Bounds on the lowest ²Σ⁺ and ⁴Σ⁺ levels of BH₃⁵⁺ (line with spacings R, 2R/3 and R, R = 1.25 bohr)

Three electrons move in the continuum around fixed nuclei: H(1), B, H(2) and H(3) lie on a line in that order, with spacings R, 2R/3 and R, where R = 1.25. In atomic units Ĥ = h₁ + h₂ + h₃ + 1/r₁₂ + 1/r₁₃ + 1/r₂₃, with h = −∇²/2 − 1/r_H(1) − 5/r_B − 1/r_H(2) − 1/r_H(3). Energies omit the nuclear repulsion, 5/0.8333 + 1/1.25 + 5/1.25 + 1/2.0833 + 5/2.0833 + 1/3.3333 ≈ 13.980. The point group is C∞v, of whose rotations about the z axis only multiples of 45° are used to sort the states. In each of the sectors ²Σ⁺ (totally symmetric) and ⁴Σ⁺, the levels are E₀ ≤ E₁ ≤ …, with each multiplet counted once. Enclose E₀.

Bounds are rounded outwards (lower ones and ρ down, upper ones up). Percentage gaps come from the printed numbers.

The simplest bound unites the centres. With the hydrogen-like g_A = −∇²/2 − 8/r_A, h = (1/8)g_H(1) + (5/8)g_B + (1/8)g_H(2) + (1/8)g_H(3), so dropping the repulsion and filling each g's shells gives at least −72 for doublets (1s² 2s) and −48 for quartets (1s 2s 2p). The states of h below −1.56 are counted by the eigenvalues above 1 of its Birman–Schwinger kernel. Expanding that in 2024 Sturmians, with a bound on the rest, shows that eigenvalue number 31 is at most 0.963, so there are only 30: 10×σ + 6×π + 3×δ + φ. Gaussian orbitals |i⟩ approximate those, and 5×σ + 3×π + δ more allow for correlation. Bounds on their residuals prove h ≥ Σ eᵢ|i⟩⟨i| − 1.56(1 − P), where P projects on all 43. These are the main ones used below, with their radius about the centre of charge, their mean inverse distance from each kind of centre (which shows where they sit) and their e:

orbital | √⟨r²⟩ | ⟨1/r_H(1)⟩ | ⟨1/r_B⟩ | ⟨1/r_H(2)⟩ | ⟨1/r_H(3)⟩ | e
1σ | 0.400 | 0.80 | 5.00 | 1.21 | 0.48 | −14.988
2σ | 0.920 | 0.65 | 1.36 | 1.86 | 0.68 | −6.072
3σ | 1.27 | 1.22 | 1.33 | 0.72 | 0.41 | −5.297
1π | 0.996 | 0.69 | 1.36 | 0.96 | 0.47 | −5.194
4σ | 1.7 | 0.52 | 0.77 | 0.86 | 1.15 | −3.640
5σ | 1.8 | 0.91 | 0.76 | 0.84 | 0.59 | −3.321
1δ | 1.8 | 0.52 | 0.70 | 0.62 | 0.42 | −2.843
1φ | 2.7 | 0.37 | 0.43 | 0.42 | 0.33 | −1.783

Without repulsion a configuration has its bare energy, the sum of its e. Bazley's projection restores part of the repulsion: by Cauchy–Schwarz, 1/r₁₂ is at least the operator that is (Q r₁₂ Q)⁻¹ on a set Q of orbital pairs and 0 elsewhere. One use of it is to split Ĥ into pairs, as half the sum of hᵢ + hⱼ + 2/rᵢⱼ. Each term is then above −18.948 (³Σ⁺) as a triplet and −24.704 (¹Σ⁺) as a singlet. That gives (3/4)(−18.948 − 24.704) ≥ −32.739 for doublets, which have on average 3/2 pairs of each kind, and (3/2)(−18.948) ≥ −28.422 for quartets, whose three pairs are all triplets. With the three projected repulsions kept together, a state with an electron outside P is only known to lie above the other two electrons' bound plus that electron's −1.56. That is a ceiling on the bounds, at −27.248 − 1.56 = −28.808 for doublets and −19.953 − 1.56 = −21.513 for quartets. With all pairs in Q, the sectors with the lowest bounds are:

sector | lowest configuration | bare | configurations | E₀ ≥
²Σ⁺ | (1σ)² 2σ | −14.988 − 14.988 − 6.072 = −36.048 | 2990 | −31.160
²Π | (1σ)² 1π | −14.988 − 14.988 − 5.194 = −35.170 | 4382 | −30.250
²Δ | (1σ)² 1δ | −14.988 − 14.988 − 2.843 = −32.819 | 3284 | −28.888
²Φ | (1σ)² 1φ | −14.988 − 14.988 − 1.783 = −31.759 | 2238 | ceiling
⁴Σ⁺ | 1σ 2σ 3σ | −14.988 − 6.072 − 5.297 = −26.357 | 1265 | −23.686
⁴Π | 1σ 2σ 1π | −14.988 − 6.072 − 5.194 = −26.254 | 2070 | −23.255
⁴Σ⁻ | 1σ (1π)² | −14.988 − 5.194 − 5.194 = −25.376 | 1020 | −22.339
⁴Δ | 1σ 2σ 1δ | −14.988 − 6.072 − 2.843 = −23.903 | 1523 | −21.648
⁴Φ | 1σ 1π 1δ | −14.988 − 5.194 − 2.843 = −23.025 | 1030 | ceiling

The next bare energies in ²Σ⁺ are (1σ)² 3σ at −35.273, (1σ)² 4σ at −33.616 and (1σ)² 5σ at −33.297. The next bare energies in ⁴Σ⁺ are 1σ 2σ 4σ at −24.700, 1σ 2σ 5σ at −24.381 and 1σ 3σ 4σ at −23.925. With Q limited to pairs of the lowest orbitals (30 s in all), the ceiling and the first two levels' bounds are:

orbitals | ²Σ⁺ ceiling | E₀ ≥ | E₁ ≥ | ⁴Σ⁺ ceiling | E₀ ≥ | E₁ ≥
2 | −29.232 | −32.970 | −31.729 | −21.846 | −25.370 | −23.927
3 | −29.173 | −31.669 | −31.254 | −21.743 | −23.897 | −23.705
5 | −29.168 | −31.663 | −31.249 | −21.624 | −23.897 | −23.705
7 | −29.156 | −31.612 | −31.106 | −21.589 | −23.858 | −22.740
13 | −29.152 | −31.604 | −31.098 | −21.587 | −23.852 | −22.738
18 | −29.130 | −31.572 | −31.038 | −21.578 | −23.813 | −22.439
30 | −29.120 | −31.555 | −31.016 | −21.572 | −23.797 | −22.431
35 | −29.069 | −31.471 | −30.953 | −21.552 | −23.766 | −22.388
43 | −28.808 | −31.160 | −30.624 | −21.513 | −23.686 | −22.335

For a normalized ψ of K symmetrized correlated Gaussians, λ = ⟨Ĥ⟩ is an upper bound and r = (Ĥ − λ)ψ is the residual. If λ < ρ ≤ E₁, then (Ĥ − E₀)(Ĥ − ρ) ≥ 0, which gives Temple's E₀ ≥ λ − ‖r‖²/(ρ − λ). Even with half its kinetic energy, h is certified to stay above −30. So with T the electrons' kinetic energy and any s > 0, Ĥ + c ≥ (T + s)/2 for c = 90 + s/2. Dividing the product by Ĥ + c discounts the residual's short wavelengths, and gives the weighted bound E₀ ≥ λ − μ(ρ + c)/(ρ − λ) for a certified μ ≥ 2⟨r|(T + s)⁻¹|r⟩. Both norms are rounded up far enough to cover the rounding of λ.

²Σ⁺ has ρ = −30.63, s = 20 and c = 100:

K | λ | ‖r‖² | μ | Temple's bound | weighted bound | seconds
4 | −30.502 | 211 | 0.468 | no bound | no bound | 0.1
8 | −30.709 | 159 | 0.208 | −2043.4 | −213.355 | 0.3
16 | −30.812 | 113 | 0.113 | −651.7 | −73.883 | 0.7
32 | −30.865 | 73.1 | 0.0392 | −342.0 | −42.437 | 2.3
64 | −30.880 | 40.2 | 0.0104 | −191.7 | −33.766 | 8.9
128 | −30.885 | 22.0 | 0.00230 | −117.2 | −31.511 | 36
256 | −30.886 | 9.57 | 0.000445 | −68.3 | −31.007 | 130

In the last row ρ − λ = 0.256, so the weighted bound subtracts 0.000445·69.37/0.256 ≤ 0.121.

⁴Σ⁺ has ρ = −22.335, s = 20 and c = 100:

K | λ | ‖r‖² | μ | Temple's bound | weighted bound | seconds
4 | −23.277 | 139 | 0.349 | −170.9 | −52.051 | 0.2
8 | −23.471 | 102 | 0.214 | −113.3 | −38.102 | 0.4
16 | −23.584 | 81.0 | 0.0978 | −88.5 | −29.666 | 1
32 | −23.636 | 44.3 | 0.0352 | −57.7 | −25.738 | 2.8
64 | −23.652 | 26.2 | 0.00958 | −43.6 | −24.217 | 9.4
128 | −23.656 | 14.8 | 0.00261 | −34.9 | −23.810 | 34
256 | −23.6578 | 6.86 | 0.000575 | −28.85 | −23.6916 | 130

In the last row ρ − λ = 1.3228, so the weighted bound subtracts 0.000575·77.665/1.3228 ≤ 0.0338.

Here are the lower bounds together. In brackets is each one's gap to the best upper bound, relative to the ionization energy (the ion's ground energy, from a separate trial function, less this level's upper bound: −27.003 + 30.886 = 3.883 for ²Σ⁺) and the mean electron repulsion (2.513 for ⁴Σ⁺).

method | ²Σ⁺ | ⁴Σ⁺
united centres | −72 (1059%) | −48 (969%)
bare | −36.048 (133%) | −26.357 (107%)
pairs | −32.739 (48%) | −28.422 (190%)
Bazley, 43 orbitals | −31.160 (7.1%) | −23.686 (1.1%)
Temple | −68.3 (964%) | −28.85 (207%)
weighted | −31.007 (3.1%) | −23.6916 (1.3%)
E₀ ∈ | [−31.007, −30.886] | [−23.686, −23.6578]

⁴Σ⁺ − ²Σ⁺ is in [7.200, 7.3492], and the first row whose bound on ⁴Σ⁺ proves that order is "bare". Adding 13.98 for the centres puts ²Σ⁺ above −17.027, at least 5.445 above separated ground-state B³⁺ + H + H⁺ + H⁺ (at most −(5 − 5/16)² − 1/2 ≤ −22.472, by a screened 1s² trial function). Adding 13.98 for the centres puts ⁴Σ⁺ above −9.706, at least 3.794 above separated ground-state B⁴⁺ + H + H + H⁺ (−25/2 − 1/2 − 1/2 = −13.5). The lowest doublet is ²Σ⁺, as the same methods give ²Π ≥ −30.250, ²Δ ≥ −28.888 and at least −28.808 in every other sector. The lowest quartet is ⁴Σ⁺, as the same methods give ⁴Π ≥ −23.255, ⁴Σ⁻ ≥ −22.339, ⁴Δ ≥ −21.648 and at least −21.513 in every other sector. The last trial functions have these means, which are not bounds (Σ runs over the electrons or their pairs, and equivalent centres are averaged):

state | kinetic energy | r₁₂ | Σ1/rᵢⱼ | Σ1/r_H(1) | Σ1/r_B | Σ1/r_H(2) | Σ1/r_H(3)
²Σ⁺ | 24.417 | 1.00 | 4.734 | 2.141 | 10.404 | 4.079 | 1.796
⁴Σ⁺ | 18.076 | 1.48 | 2.513 | 2.696 | 7.261 | 3.613 | 1.633